Sturmian bounds for H₅⁴⁺ as a piece of the body-centred cubic lattice

Nuclei 1–5, each of charge 1, are fixed at (0,1,0), (1,0,1), (2,1,0), (2,1,2) and (3,2,1), in units of 4/√3. An electron in ℝ³, at distances r₁, …, r₅ from them, has H = −½Δ − 1/r₁ − … − 1/r₅ in atomic units. We enclose its ground energy E.

Bounds are rounded outwards (lower ones down, upper ones up), and the ratios Mv/v up for E's lower bound and down for its upper one. Gaps and percentages of −E come from the printed bounds.

The point group is C₁, and no two sites are equivalent. The table gives the distances Rᵢⱼ, the potential of the other charges Zⱼ, and ⟨H⟩ (rounded up) in each nucleus's own 1s orbital. Distances, overlaps and matrices are shown rounded, but used unrounded.
site | to 1 | to 2 | to 3 | to 4 | to 5 | Σ Zⱼ/Rᵢⱼ | 1s energy
1 | 0 | 4 | 4.62 | 6.53 | 7.66 | 0.750 | −1.24
2 | 4 | 0 | 4 | 4 | 6.53 | 0.903 | −1.40
3 | 4.62 | 4 | 0 | 4.62 | 4 | 0.933 | −1.43
4 | 6.53 | 4 | 4.62 | 0 | 4 | 0.870 | −1.36
5 | 7.66 | 6.53 | 4 | 4 | 0 | 0.784 | −1.28
Site 3 gives E ≤ −1.43, and merging all 5 units of charge gives E ≥ −12.5.

In the inner product of −½Δ + k²/2, k/rᵢ = Σₙ Pᵢₙ/n, where Pᵢₙ projects on the n² Sturmians of shell n about site i (hydrogen orbitals, all with exponent k). So H ≥ −k²/2 exactly when K = Σ ZᵢPᵢₙ/n is at most k (Birman–Schwinger). Past shell N, replacing 1/n by 1/(N+1) raises K and gives a lower bound on E, while replacing it by 0 gives an upper bound. As Σₙ Pᵢₙ = 1, either leaves a finite matrix.

For N = 1, K ≤ 2.5 + ½Σ ZᵢPᵢ₁, and that sum's nonzero eigenvalues are those of Mᵢⱼ = S(Rᵢⱼ)Zⱼ, with the overlap S(R) = (1+kR)e^(−kR). For a positive v, the top one lies between the least and greatest (Mv)ᵢ/vᵢ (Collatz–Wielandt). At k = 3.05, S(4) = 6.6×10⁻⁵ and the rest are under 0.0005. With v = 1 the greatest ratio is 1.001. So K ≤ 2.5 + 1.001/2 ≤ 3.05, and E ≥ −4.65125.
For the upper bound, K ≥ Σ ZᵢPᵢ₁. At k = 1.13, S(4) = 0.060, S(4.62) = 0.034, S(6.53) = 0.0052 and S(7.66) = 0.0017. Here are M and a v:
M | 1 | 2 | 3 | 4 | 5 | v | Mv/v
1 | 1 | 0.060 | 0.034 | 0.005 | 0.002 | 2 | 1.150
2 | 0.060 | 1 | 0.060 | 0.060 | 0.005 | 3 | 1.163
3 | 0.034 | 0.060 | 1 | 0.034 | 0.060 | 3 | 1.156
4 | 0.005 | 0.060 | 0.034 | 1 | 0.060 | 3 | 1.137
5 | 0.002 | 0.005 | 0.060 | 0.060 | 1 | 2 | 1.189
So K reaches 1.137 ≥ 1.13, and E ≤ −0.63845.

More shells, with k tuned, give these bounds in interval arithmetic.
N | functions | tail 5/(N+1) | lower | upper | gap/(−E) | time
1 | 5 | 5/2 | −4.51 | −0.65 | 256% | 20 ms
2 | 25 | 5/3 | −2.73 | −0.82 | 127% | 20 ms
3 | 70 | 5/4 | −2.02 | −1.07 | 63% | 30 ms
4 | 150 | 1 | −1.71 | −1.28 | 29% | 50 ms
6 | 455 | 5/7 | −1.561 | −1.466 | 6.3% | 0.2 s
8 | 1020 | 5/9 | −1.535 | −1.496 | 2.6% | 1.2 s
10 | 1925 | 5/11 | −1.527 | −1.507 | 1.3% | 4.2 s
From N = 6 to 10 the gap falls like N^−3.1. The upper bound passes site 3's −1.43 by N = 6. An uncertified Ritz calculation in 251 Gaussians gives −1.519.

A cut only misprices the weight beyond it. Here, uncertified, are the N = 10 trial state's weights ⟨Pᵢₙ⟩ in percent, the Gaussians' ⟨1/rᵢ⟩ = −∂E/∂Zᵢ, and the same derivative of the N = 2 lower bound.
site | n=1 | 2 | 3 | 4 | 5 | 6 | 7 | n>7 | ⟨1/rᵢ⟩ | at N=2
1 | 1.4 | 3.2 | 10.3 | 23.2 | 28.5 | 16.6 | 5.9 | 10.9 | 0.239 | 0.901
2 | 18.4 | 16.2 | 18.8 | 20.5 | 14.3 | 5.3 | 2.1 | 4.4 | 0.464 | 1.22
3 | 29.6 | 20.4 | 17.2 | 15.9 | 9.6 | 2.4 | 1.7 | 3.2 | 0.566 | 1.15
4 | 9.7 | 10.6 | 16.9 | 24.6 | 20.9 | 7.6 | 2.8 | 6.9 | 0.359 | 1.11
5 | 2.4 | 4.5 | 12.0 | 23.0 | 25.2 | 14.8 | 6.3 | 11.8 | 0.255 | 1.04
So ⟨−½Δ⟩ ≈ −1.519 + 0.239 + 0.464 + 0.566 + 0.359 + 0.255 ≈ 0.36. Cutting only some sites from 6 shells to 2 drops the lower bound from −1.561 to −1.764 for {5} (13% of −E), −1.758 for {1} (13%), −1.731 for {4} (11%), −1.715 for {2} (10%) and −1.705 for {3} (9.6%).

Taking one nucleus away, with the others fixed, releases its repulsion less the rise in E:
removed | N | new E | repulsion lost | net energy released
1 | 16 | [−1.3120, −1.3078] | [0.750, 0.751] | [0.530, 0.556]
2 | 8 | [−1.255, −1.218] | [0.903, 0.904] | [0.594, 0.652]
3 | 11 | [−1.219, −1.200] | [0.933, 0.934] | [0.606, 0.646]
4 | 8 | [−1.276, −1.241] | [0.869, 0.870] | [0.583, 0.639]
5 | 11 | [−1.316, −1.304] | [0.783, 0.784] | [0.560, 0.593]
These bounds don't decide whether losing 2, 3 or 4 releases most.